Necessary and sufficient conditions for the well e^(−r) + 4e^(−6r) to bind

In the continuum in three dimensions, H = −∇² − g v(r) (ħ = 1, mass ½), with v(r) = e^(−r) + 4e^(−6r). For angular momenta ℓ = 0, 1, 2, 3, 5, 7 and 15, bound the coupling at which the first bound state appears.

Bounds and their coefficients are rounded outwards (lower bounds down, sufficient couplings up). The table of lower bounds and the errors come from the printed numbers.

With t = ln r and λ = ℓ + ½, a sector binds exactly when some w(t), which stands for √r times the radial function, has ∫(w′² + λ²w²) dt < g∫q w² dt, where q = r²v. Hölder's inequality and the sharp Sobolev inequality on the line then require g^p I(p) ≥ C(2λ)^(2p−1), with I(p) = ∫q^p dt and C = p^p Γ(p)²/((p − 1)^(p−1) Γ(2p)) (Glaser–Martin–Grosse–Thirring). p = 1 is Bargmann's condition.

I(1) = ∫ [r e^(−r) + 4r e^(−6r)] dr = 1 + 1/9 = 10/9 ≈ 1.11111, so g ≥ 9λ/5
I(5/4) = ∫ r^(3/2) (e^(−r) + 4e^(−6r))^(5/4) dr ≈ 0.835045, so g ≥ 2.9784λ^(6/5)
I(3/2) = ∫ r²(e^(−r) + 4e^(−6r))^(3/2) dr ≈ 0.643029, so g ≥ 3.4278λ^(4/3)
I(2) = ∫ [r³e^(−2r) + 8r³e^(−7r) + 16r³e^(−12r)] dr = 3/8 + 48/2401 + 1/216 = 103625/259308 ≈ 0.399621, so g ≥ 3.6532λ^(3/2)
I(3) = ∫ [r⁵e^(−3r) + 12r⁵e^(−8r) + 48r⁵e^(−13r) + 64r⁵e^(−18r)] dr = 40/243 + 45/8192 + 5760/4826809 + 40/177147 ≈ 0.1715214, so g ≥ 3.4753λ^(5/3)
I(4) = ∫ [r⁷e^(−4r) + 16r⁷e^(−9r) + 96r⁷e^(−14r) + 256r⁷e^(−19r) + 256r⁷e^(−24r)] dr ≈ 0.0791932, so g ≥ 3.2345λ^(7/4)
I(6) = ∫ [r¹¹e^(−6r) + 24r¹¹e^(−11r) + 240r¹¹e^(−16r) + 1280r¹¹e^(−21r) + 3840r¹¹e^(−26r) + 6144r¹¹e^(−31r) + 4096r¹¹e^(−36r)] dr ≈ 0.0186857, so g ≥ 2.8963λ^(11/6)
p → ∞ is Hardy's bound. q peaks at r ≈ 2.00, where dq/dr = −r(r − 2)e^(−r) − 8r(3r − 1)e^(−6r) vanishes, and q ≤ 0.54144 gives g ≥ 1.8469λ².

The resulting lower bounds on g are:
ℓ | p = 1 | 5/4 | 3/2 | 2 | 3 | 4 | 6 | ∞
0 | 0.900 | 1.296 | 1.360 | 1.291 | 1.09 | 0.961 | 0.812 | 0.461
1 | 2.70 | 4.84 | 5.88 | 6.71 | 6.83 | 6.57 | 6.09 | 4.15
2 | 4.50 | 8.94 | 11.6 | 14.4 | 16.00 | 16.07 | 15.53 | 11.5
3 | 6.30 | 13.3 | 18.2 | 23.9 | 28.0 | 28.96 | 28.79 | 22.6
5 | 9.90 | 23.0 | 33.2 | 47.1 | 59.5 | 63.8 | 65.94 | 55.8
7 | 13.5 | 33.4 | 50.3 | 75.0 | 99.8 | 109.9 | 116.4 | 103
15 | 27.9 | 79.8 | 132 | 222 | 334 | 391 | 440 | 443

As v never rises, the s wave also needs √g ∫√v dr ≥ π/2 (Calogero–Cohn), and ∫√v dr ≈ 2.27119 gives g ≥ 0.47. Martin's s-wave condition is g² ∫v dr ∫r²v dr ≥ 1. Here ∫v dr = 1 + 2/3 = 5/3 ≈ 1.66667 and ∫r²v dr = 2 + 1/27 = 55/27 ≈ 2.03704, so g ≥ 0.54.

Any trial w gives a sufficient coupling, the left side's integral over the right's. Calogero's has a kink at r = R, and the Sobolev optimizers are smooth.
ℓ = 0: √min(r/R, R/r) with R = 1.7 gives 1/0.61796, or 1.62. √sech(ln(r/1.6)) gives (3π/8)/0.854482, or 1.3788.
ℓ = 1: min(r/R, R/r)^(3/2) with R = 1.9 gives 3/0.31047, or 9.67. sech²(3 ln(r/1.7)/4) gives (24/5)/0.686504, or 6.992.
ℓ = 2: min(r/R, R/r)^(5/2) with R = 1.9 gives 5/0.20253, or 24.7. sech³(5 ln(r/1.8)/6) gives (64/7)/0.562644, or 16.250.
ℓ = 3: min(r/R, R/r)^(7/2) with R = 1.9 gives 7/0.14897, or 47.0. sech³(7 ln(r/1.9)/6) gives (64/5)/0.438505, or 29.191.
ℓ = 5: min(r/R, R/r)^(11/2) with R = 2 gives 11/0.096899, or 113.6. sech⁵(11 ln(r/1.9)/10) gives (512/21)/0.368736, or 66.121.
ℓ = 7: min(r/R, R/r)^(15/2) with R = 2 gives 15/0.071570, or 210. sech⁸(15 ln(r/1.9)/16) gives (98304/2431)/0.343126, or 117.851.
ℓ = 15: min(r/R, R/r)^(31/2) with R = 1.9 gives 31/0.034778, or 892. sech⁸(31 ln(r/2)/16) gives (1015808/12155)/0.174825, or 478.1.

A validated node count gives the true thresholds, and relative errors are measured from the middle of its interval. The table has them for the better upper bound and for the best finite p above. Its last columns share out the latter's loss, unless that is negligible, between the two inequalities, in the true state (uncertified).
ℓ | between | upper bound's error | p | its error | Hölder's share | Sobolev's
0 | 1.37528 and 1.37529 | 0.26% | 3/2 | 1.1% | 82% | 18%
1 | 6.9318 and 6.9319 | 0.87% | 3 | 1.5% | 67% | 33%
2 | 16.1829 and 16.1830 | 0.41% | 4 | 0.70% | 65% | 35%
3 | 29.1206 and 29.1207 | 0.24% | 4 | 0.55% | 70% | 30%
5 | 66.0635 and 66.0636 | 0.087% | 6 | 0.19% | 69% | 31%
7 | 117.7724 and 117.7725 | 0.067% | 6 | 1.2% | 56% | 44%
15 | 472.33 and 472.34 | 1.2% | 6 | 6.8% | 53% | 47%